Lehmann's bounds on three ¹A₁ levels of two electrons on charges 1, 1, 1 and 1/2 (60° rhombus, R = 2 bohr)

Two electrons move in the continuum around fixed point charges: X(1), X(2), X(3) and X(4) go round a rhombus of side R, whose angle at X(1) is 60°, where R = 2. In atomic units Ĥ = h₁ + h₂ + 1/r₁₂, with h = −∇²/2 − 1/r_X(1) − 1/r_X(2) − 1/r_X(3) − (1/2)/r_X(4). Energies omit the Coulomb energy among the centres, 3·(1/2)/2 + 2·1/2 + 1/3.464 ≈ 2.039. The point group is C2v, with X(1) at (0, 1.73, −0.14), X(2) at (0, 0, 0.86), X(3) at (0, −1.73, −0.14) and X(4) at (0, 0, −1.14). In the sector ¹A₁ (totally symmetric), the levels are E₀ ≤ E₁ ≤ …, with each multiplet counted once. Enclose the lowest few together.

Energy bounds are rounded outwards (lower ones and ρ down, upper ones up), and certified gaps are rounded up. Heights above E₀ and their percentages come from the printed bounds.

The states of h below −0.323 are counted by the eigenvalues above 1 of its Birman–Schwinger kernel. Expanding that in 1540 Sturmians, with a bound on the rest, shows that eigenvalue number 29 is at most 0.97, so there are only 28: 12×a₁ + 7×b₂ + 6×b₁ + 3×a₂. Gaussian orbitals |i⟩ approximate those, and 2×b₁ + 4×a₁ + 3×b₂ + a₂ more allow for correlation. Bounds on their residuals prove h ≥ Σ eᵢ|i⟩⟨i| − 0.323(1 − P), where P projects on all 38. These are the main ones used below, with their radius about the centre of charge, their mean inverse distance from each kind of centre (which shows where they sit) and their e:

orbital | √⟨r²⟩ | ⟨1/r_X(1)⟩ | ⟨1/r_X(2)⟩ | ⟨1/r_X(4)⟩ | e
1a₁ | 1.53 | 0.61 | 0.93 | 0.64 | −1.8527
1b₂ | 2.11 | 0.76 | 0.51 | 0.49 | −1.4127
2a₁ | 2.10 | 0.49 | 0.78 | 0.61 | −1.1844
3a₁ | 2.6 | 0.56 | 0.48 | 0.58 | −0.9325
4a₁ | 3.5 | 0.35 | 0.37 | 0.35 | −0.7495
5a₁ | 3.7 | 0.29 | 0.34 | 0.33 | −0.5942
6a₁ | 4.6 | 0.26 | 0.33 | 0.33 | −0.5671

Without repulsion a configuration has its bare energy, the sum of its e. A state with an electron outside P is only known to lie above −1.8527 − 0.323 = −2.1757, a ceiling on every bound from these orbitals. Bazley's projection restores part of the repulsion: by Cauchy–Schwarz, 1/r₁₂ is at least the operator that is (Q r₁₂ Q)⁻¹ on a set Q of configurations and 0 elsewhere, so that replacement lowers every level.

Alone in Q, a configuration is lifted by 1/⟨r₁₂⟩, which is less than its true ⟨1/r₁₂⟩, while the others stay at their bare energies. The lowest few are:

sector | configuration | bare | ⟨r₁₂⟩ | bare + 1/⟨r₁₂⟩ | ⟨1/r₁₂⟩
¹A₁ | (1a₁)² | −1.8527 − 1.8527 = −3.7054 | 1.961 | −3.20 | 0.666
¹A₁ | 1a₁ 2a₁ | −1.8527 − 1.1844 = −3.0371 | 2.107 | −2.56 | 0.653
¹A₁ | (1b₂)² | −1.4127 − 1.4127 = −2.8254 | 2.657 | −2.45 | 0.553
¹A₁ | 1a₁ 3a₁ | −1.8527 − 0.9325 = −2.7852 | 2.713 | −2.42 | 0.522
¹A₁ | 1a₁ 4a₁ | −1.8527 − 0.7495 = −2.6022 | 3.541 | −2.32 | 0.370
¹A₁ | 1a₁ 5a₁ | −1.8527 − 0.5942 = −2.4469 | 3.785 | −2.18 | 0.326
¹A₁ | 1a₁ 6a₁ | −1.8527 − 0.5671 = −2.4198 | 4.515 | −2.20 | 0.298

That projection supplies a ρ ≤ Eₙ. Take the lowest n Ritz functions ψ of K correlated Gaussians, with upper bounds λ and residuals r = (Ĥ − λ)ψ. If their matrix of (Ĥ − x)(Ĥ − ρ) has k negative eigenvalues, then at least k levels lie between x and ρ, so Eₙ₋ₖ > x. That is Lehmann's bound. Even with half its kinetic energy, h is certified to stay above −2.4. So with T the electrons' kinetic energy and any s > 0, Ĥ + c ≥ (T + s)/2 for c = 4.8 + s/2. Dividing the product by Ĥ + c gives a weighted bound, in which (ρ + c)μ takes the place of ‖r‖² when x is near λ, for a certified μ ≥ 2⟨r|(T + s)⁻¹|r⟩. For comparison, "one by one" estimates the gap from applying that to single functions from the top down, each taking as its ρ the better of the result for the level above and Bazley's bound on it.

¹A₁ has 16·17/2 (a₁⊗a₁) + 10·11/2 (b₂⊗b₂) + 8·9/2 (b₁⊗b₁) + 4·5/2 (a₂⊗a₂) = 237 configurations. With Q made from the lowest orbitals:

orbitals | size of Q | E₀ ≥ | E₁ ≥ | E₂ ≥ | E₃ ≥
1 | 1 | −3.1954 | −3.0371 | −2.8254 | −2.7852
2 | 2 | −3.1861 | −3.0371 | −2.7852 | −2.6022
3 | 4 | −3.1784 | −2.7852 | −2.6022 | −2.5591
4 | 5 | −3.1760 | −2.7852 | −2.6022 | −2.5590
6 | 12 | −3.1644 | −2.5539 | −2.4601 | −2.4469
9 | 18 | −3.1632 | −2.5500 | −2.4549 | −2.4469
13 | 34 | −3.1609 | −2.5415 | −2.4531 | −2.3241
28 | 133 | −3.1576 | −2.5370 | −2.4483 | −2.3215
33 | 184 | −3.1466 | −2.5319 | −2.4411 | −2.3138
38 | 237 | −3.1421 | −2.5203 | −2.4359 | −2.3121

Take n = 3, ρ = −2.313, s = 1 and c = 5.3. In brackets is each Ritz value's gap to its weighted lower bound, with both rounded outwards:

K | λ₀ | λ₁ | λ₂ | seconds
12 | −3.103 (0.440) | −2.473 (0.833) | −2.396 (0.719) | 0.4
24 | −3.118 (0.054) | −2.491 (0.387) | −2.415 (0.297) | 1.0
48 | −3.124 (0.013) | −2.498 (0.100) | −2.422 (0.119) | 2.7
96 | −3.1250 (0.0028) | −2.499 (0.017) | −2.424 (0.029) | 8.5
192 | −3.12532 (0.00041) | −2.5003 (0.0024) | −2.4249 (0.0041) | 31
384 | −3.125363 (0.000055) | −2.50037 (0.00041) | −2.42498 (0.00068) | 130

At K = 384, the certified gaps compare with the estimates from the matrix's diagonal alone:

level | ‖r‖²/(ρ − λ) | unweighted gap | μ(ρ + c)/(ρ − λ) | weighted gap | one by one
E₀ | 0.0196/0.812363 ≈ 0.024 | 0.025 | 1.46×10⁻⁵·2.987/0.812363 ≈ 5.4×10⁻⁵ | 0.000055 | 6.5×10⁻⁵
E₁ | 0.0209/0.18737 ≈ 0.11 | 0.13 | 2.45×10⁻⁵·2.987/0.18737 ≈ 0.00039 | 0.00041 | 0.00094
E₂ | 0.0227/0.11198 ≈ 0.20 | 0.19 | 2.53×10⁻⁵·2.987/0.11198 ≈ 0.00067 | 0.00068 | 0.00067

level | leading configurations (uncertified) | best enclosure | height above E₀
E₀ | (1a₁)² 92% | [−3.125418, −3.125363] | —
E₁ | 1a₁ 2a₁ 73%, (1b₂)² 12% | [−2.50078, −2.50037] | [0.624583, 0.625048] (±0.037%)
E₂ | 1a₁ 3a₁ 44%, (1b₂)² 35% | [−2.42566, −2.42498] | [0.699703, 0.700438] (±0.052%)